A lower bound from overlapping impurity models for an acyclic C₁₄H₁₆ anion in the Hubbard model

The neutral parent is C₁₄H₁₆, with the SMILES [CH2]C(=C)C=CC([CH2])=CC(C=C)=CC=C. Its 14 carbons, numbered in that order, have one π orbital each, and the 13 bonds are 1–2–3, 4–5–6–7, 8–9–10–11, 12–13–14, 2–4, 6–8 and 9–12. The Hamiltonian is H = −t Σ hᵢⱼ + U Σ nᵢ↑nᵢ↓, where hᵢⱼ = Σσ (c†ᵢσ cⱼσ + h.c.) hops along a bond. Here t = 1 and U = 2, so energies are in units of t.

We bound E₀, the lowest energy of this finite lattice model with 15 π electrons, by writing H as small impurity models plus free electrons.

Bounds are rounded outwards (lower ones down, upper ones up). Gaps and their percentages come from the printed numbers.

The Hückel levels are ±2.146, ±1.895, ±1.567, ±1.263, ±0.715, ±0.492 and 0 (twice), so 15 free electrons leave an open shell, with three in the two orbitals at 0. The best determinant found gives −8.507 and a matrix-product state of bond dimension 320 gives E₀ ≤ −9.411. The difference, 0.904, serves as the correlation energy.

Let P be the spin-summed density matrix of free electrons at a temperature τ. For τ = 0.5, the best of seven tried for single atoms, the chemical potential is 0.17 and the occupations, each rounded from its full value, are 1.98, 1.97, 1.94, 1.89, 1.71, 1.58, 1.17 (×2), 0.69, 0.50, 0.20, 0.11, 0.06 and 0.04. In P, atom i is tied to just one other orbital, its bath fᵢ ∝ Σ Pᵢⱼcⱼ over j ≠ i. Since 2n↑n↓ = (n − 1)² + (n − 1), we take from H, for each atom, the two-orbital piece (nᵢ − 1)² − vΣσ(c†ᵢσfᵢσ + h.c.) + a(nᵢ − 1) + b(Σσ f†ᵢσfᵢσ − 1), with fᵢ normalized. What remains has no interaction, and the lowest energies of all the parts add up to a lower bound, although the fᵢ overlap. A piece's lowest energy is taken over all electron numbers. Below, fᵢ is row i of 100P, rounded and without its smallest entries, for the first of the equivalent atoms; v, a and b are tuned; and the slack is the piece's mean in the symmetry-averaged trial state less its bound.

atoms | fᵢ ∝ | v | a | b | energy ≥ | slack
1, 3 | 56c₂ − 10c₅ − 5c₃ − 3c₄ | 0.21 | −0.56 | −0.1 | −0.1770 | 0.139
2 | 56c₁ + 56c₃ + 46c₄ − 6c₆ | 0.81 | −0.65 | −0.52 | −1.1982 | 0.069
4 | 59c₅ + 46c₂ − 10c₇ − 8c₈ − 3c₁ − 3c₃ − 3c₆ | 0.44 | −0.39 | −0.26 | −0.5150 | 0.077
5 | 59c₄ + 47c₆ − 10c₁ − 10c₃ − 6c₉ − 4c₇ | 0.48 | −0.4 | −0.24 | −0.5868 | 0.077
6 | 57c₇ + 49c₈ + 47c₅ − 6c₂ − 6c₁₀ − 6c₁₂ − 3c₄ | 0.7 | −0.53 | −0.44 | −0.9880 | 0.065
7 | 57c₆ − 10c₄ − 8c₉ − 4c₅ − 4c₈ | 0.26 | −0.5 | −0.15 | −0.2413 | 0.101
8 | 51c₉ + 49c₆ − 10c₁₁ − 8c₄ − 8c₁₃ − 4c₇ − 3c₁₂ | 0.34 | −0.56 | −0.21 | −0.3632 | 0.091
9 | 51c₈ + 50c₁₂ + 47c₁₀ − 9c₁₄ − 8c₇ − 6c₅ − 3c₁₁ | 0.58 | −0.49 | −0.29 | −0.7701 | 0.071
10 | 66c₁₁ + 47c₉ − 7c₁₃ − 6c₆ | 0.59 | −0.27 | −0.19 | −0.7827 | 0.048
11 | 66c₁₀ − 10c₈ − 9c₁₂ − 3c₉ | 0.39 | −0.47 | −0.28 | −0.4373 | 0.041
12 | 55c₁₃ + 50c₉ − 9c₁₁ − 6c₆ − 5c₁₄ − 3c₈ | 0.37 | −0.55 | −0.25 | −0.4094 | 0.097
13 | 64c₁₄ + 55c₁₂ − 8c₈ − 7c₁₀ | 0.7 | −0.45 | −0.3 | −0.9904 | 0.049
14 | 64c₁₃ − 9c₉ − 5c₁₂ | 0.3 | −0.49 | −0.18 | −0.2950 | 0.078

The 14 pieces add up to at least −7.9314. H's one-body matrix less theirs has eigenvalues e = −0.1177, 0.2038, 0.5371, 0.5619, 0.5694, 0.5929, 0.5959, 0.5975, 0.5980, 0.6498, 0.8850, 1.2881, 1.5886 and 1.8296, and the remainder is Σ e(n − 1) over those orbitals, plus (U/2)(15 − 14) = 1. With 15 electrons Σ e(n − 1) is at least −3.896, so E₀ ≥ 1 − 3.896 − 7.9314 = −10.8274. The 14 pieces' slacks add up to 1.142, which is 81% of the 1.4164 between this and the upper bound.

With P unrounded, τ sets how far the baths reach. A piece can also be a bond with its baths (orthogonalized to it and each other), any one-body terms and tuned shares of U. Each bound is found and verified in about 0.2 s for atoms and 1.1 s for bonds, and gaps are shares of the correlation energy.

τ | neighbours' share of Σ Pᵢⱼ², i ≠ j | E₀ ≥ from 14 atoms | gap | E₀ ≥ from 13 bonds | gap
0.1 | 87% | −11.042 | 180% | −9.961 | 61%
0.2 | 91% | −10.941 | 169% | −9.967 | 62%
0.3 | 94% | −10.847 | 159% | −9.952 | 60%
0.5 | 97% | −10.823 | 156% | −9.902 | 54%
0.7 | 99% | −10.899 | 165% | −9.879 | 52%
1 | 99% | −11.003 | 176% | −9.899 | 54%
2 | 99.9% | −11.146 | 192% | −9.988 | 64%

At τ = 0.7, the 15 connected triples with their baths (up to six orbitals, 41 s) give E₀ ≥ −9.620, a gap of 23%. Without baths, the bounds and gaps are −14.156 (525%) for atoms, −12.318 (322%) for bonds, −10.910 (166%) for triples and −10.015 (67%) for connected sets of four. At best, −9.620 ≤ E₀ ≤ −9.411. At other U, the best of those temperatures give:

U | best determinant | E₀ ≤ | τ | E₀ ≥ from atoms | gap | τ | E₀ ≥ from bonds | gap
0.5 | −14.1927 | −14.1978 | 0.1 | −14.5226 | 6369% | 0.1 | −14.3392 | 2773%
1 | −12.244 | −12.508 | 0.1 | −13.151 | 244% | 0.1 | −12.712 | 77%
4 | −2.884 | −4.554 | 1 | −6.875 | 139% | 1 | −5.403 | 51%
8 | 3.770 | 2.148 | 2 | −0.882 | 187% | 2 | 0.802 | 83%